A two-dimensional acceptor with heavy–light hole mixing

In effective atomic units H = ½p² + 0.2[(p_x² − p_y²)σ_x + 2p_xp_yσ_y] − 2σ_z − 1/r, with Pauli matrices σ for the two hole subbands. Enclose E, the second level with F_z = L_z + σ_z = 3, in the 2D continuum.

Bounds are rounded outwards (lower ones down, upper ones up), and each ε up to which W ≥ 0 is proved is rounded down. Gaps and percentages come from the printed numbers.

The bands' inverse masses are 0.6 and 1.4. At p = 0 the states σ_z = 1, −1 have energies −2 and 2, so the lowest edge is E₀ = −2. The kinetic energy is ½p·Gp for a 4×4 matrix G, whose symmetric choice has eigenvalues 0.2, 1 (×2) and 1.8. The momenta commute, so 0.4iε_abσ_z can be added to G_ab for free, which makes them 0.6 (×3) and 2.2.

The kinetic energy is at least 0.3p², and the sector's second Coulomb level has n = 7/2, so E ≥ −1/(2·0.6·3.5²) − 2 ≥ −2.06803.

To prove E ≥ ε, show that H − ε has at most one negative eigenvalue. For a share t of the kinetic energy, write H − ε = [t(p² + λ²)/2 − 1/r] + W. The bracket is diagonal in the Sturmians, which are Coulomb functions with the common exponent λ and ⟨1/r⟩ = 1. Its entries are tλn − 1, with n = radial nodes + |m| + ½, so only the first few are negative. W is a sum of squares ‖Xψ‖². Projecting each Xψ on a few Sturmians can only lower it, and leaves a finite matrix (Bazley–Fox).

Take t = 0.59, λ = 0.43 and ε = −2.05455, so that W = ½p·(G − 0.59)p + diag(0.0000045, 4.0000045). Drop the last term, which is positive. Let c₁ to c₈ be ψ's coefficients on (n, m, spin) = (5/2, 2, ↑), (7/2, 2, ↑), (9/2, 2, ↑), (9/2, 4, ↓), (11/2, 2, ↑), (11/2, 4, ↓), (13/2, 2, ↑), (13/2, 4, ↓). The bracket is nonnegative on all others, and on these it gives
  −0.36575c₁² − 0.11205c₂² + 0.14165c₃² + 0.14165c₄² + 0.39535c₅² + 0.39535c₆² + 0.64905c₇² + 0.64905c₈².
Projected on n ≤ 11/2, the term in p·(G − t)p adds
  0.2178(c₁ + 0.4153c₂ − 0.08296c₃ − 1.301c₄ − 0.1549c₅ − 0.5299c₆ − 0.07965c₇ − 0.2154c₈)²
  + 0.2456(c₂ + 0.4220c₃ + 0.07780c₄ − 0.3729c₅ − 1.276c₆ − 0.1918c₇ − 0.5188c₈)²
  + 0.2255(c₃ + (20√7/287)c₄ + 0.01190c₅ + 0.003352c₆ − 0.4545c₇ − (16√35/77)c₈)²
  + 0.01867(c₄ + 0.2548c₆ − 0.03511c₈)²
  + 0.006411(c₅ + (20√3/123)c₆ + (√2/2)c₇ + 0.6298c₈)²
  + 0.01624(c₆ + (√5/5)c₈)²
  + 0.002150(c₇)²
  + 0.01269(c₈)².
The sum has the diagonal −0.148, 0.171, 0.412, 0.538, 0.441, 0.874, 0.711, 1.08. Eliminating c₈ down to c₁ gives the pivots 1.08, 0.689, 0.837, 0.419, 0.517, 0.289, 0.0046, −0.360. With only one negative pivot, E ≥ −2.05455.

Now every square is projected on n ≤ N + 1. The upper bound is Rayleigh–Ritz's on n ≤ N, with its own λ, and both are checked in interval arithmetic.
N | functions | λ | t | lower | upper | gap/binding | seconds, given λ
7/2 | 2 | 0.7 | 0.22 | −2.055 | −2.0406 | 0.35 | 0.05
9/2 | 4 | 0.45 | 0.44 | −2.0457 | −2.04082 | 0.12 | 0.06
13/2 | 8 | 0.45 | 0.4 | −2.04143 | −2.041013 | 0.010 | 0.09
17/2 | 12 | 0.5 | 0.32 | −2.041120 | −2.041065 | 0.0013 | 0.09
23/2 | 18 | 0.6 | 0.22 | −2.0410814 | −2.0410761 | 1.3e-4 | 0.05
31/2 | 26 | 0.6 | 0.22 | −2.04107789 | −2.04107741 | 1.2e-5 | 0.09
43/2 | 38 | 0.8 | 0.12 | −2.041077528 | −2.041077502 | 6.3e-7 | 0.1
The binding energy obeys 0.041077502 ≤ E₀ − E ≤ 0.041077528, and relative gaps use its lower end. The earlier lower bounds fall short of the best upper one by 66% (heaviest mass) and 33% (the worked projection).

At N = 31/2 and λ = 0.6, a small t leaves more Sturmians with tλn < 1, and a large t makes W ≥ 0 fail sooner:
t | 1/(tλ) | W ≥ 0 is proved up to ε = | lower
0.02 | 83.3 | −2.00360 | none found
0.06 | 27.8 | −2.01080 | none found
0.1 | 16.7 | −2.01800 | −2.04107805
0.22 | 7.58 | −2.03960 | −2.04107789
0.4 | 4.17 | −2.07200 | −2.0721

The best Ritz function's moments (uncertified) are ⟨1/r⟩ ≈ 0.0827, ⟨r⟩ ≈ 16.4, ⟨p²⟩ ≈ 0.0837 and ⟨σ_z⟩ ≈ 1.00. The weights of abs(m) = 2 and 4 are 0.999936 and 6.4e-5.

Other levels, bounded the same way:
sector | level | lower | upper | level − E ≥ | ≤
F_z = 1 | 1 | −4.20178 | −4.20151 | −2.16071 | −2.16043
F_z = 0 | 1 | −2.227683 | −2.227681 | −0.186606 | −0.186603
F_z = 2 | 1 | −2.226918 | −2.226917 | −0.185841 | −0.185839
F_z = 3 | 1 | −2.080498 | −2.080496 | −0.039421 | −0.039418

Varying the coefficient of −σ_z:
coefficient of −σ_z | E₀ | binding at least | at most
0 | 0 | 0.053040 | 0.053046
1 | −1 | 0.041329 | 0.041330
2 | −2 | 0.041077 | 0.041078
4 | −4 | 0.040948 | 0.040949
8 | −8 | 0.040882 | 0.040883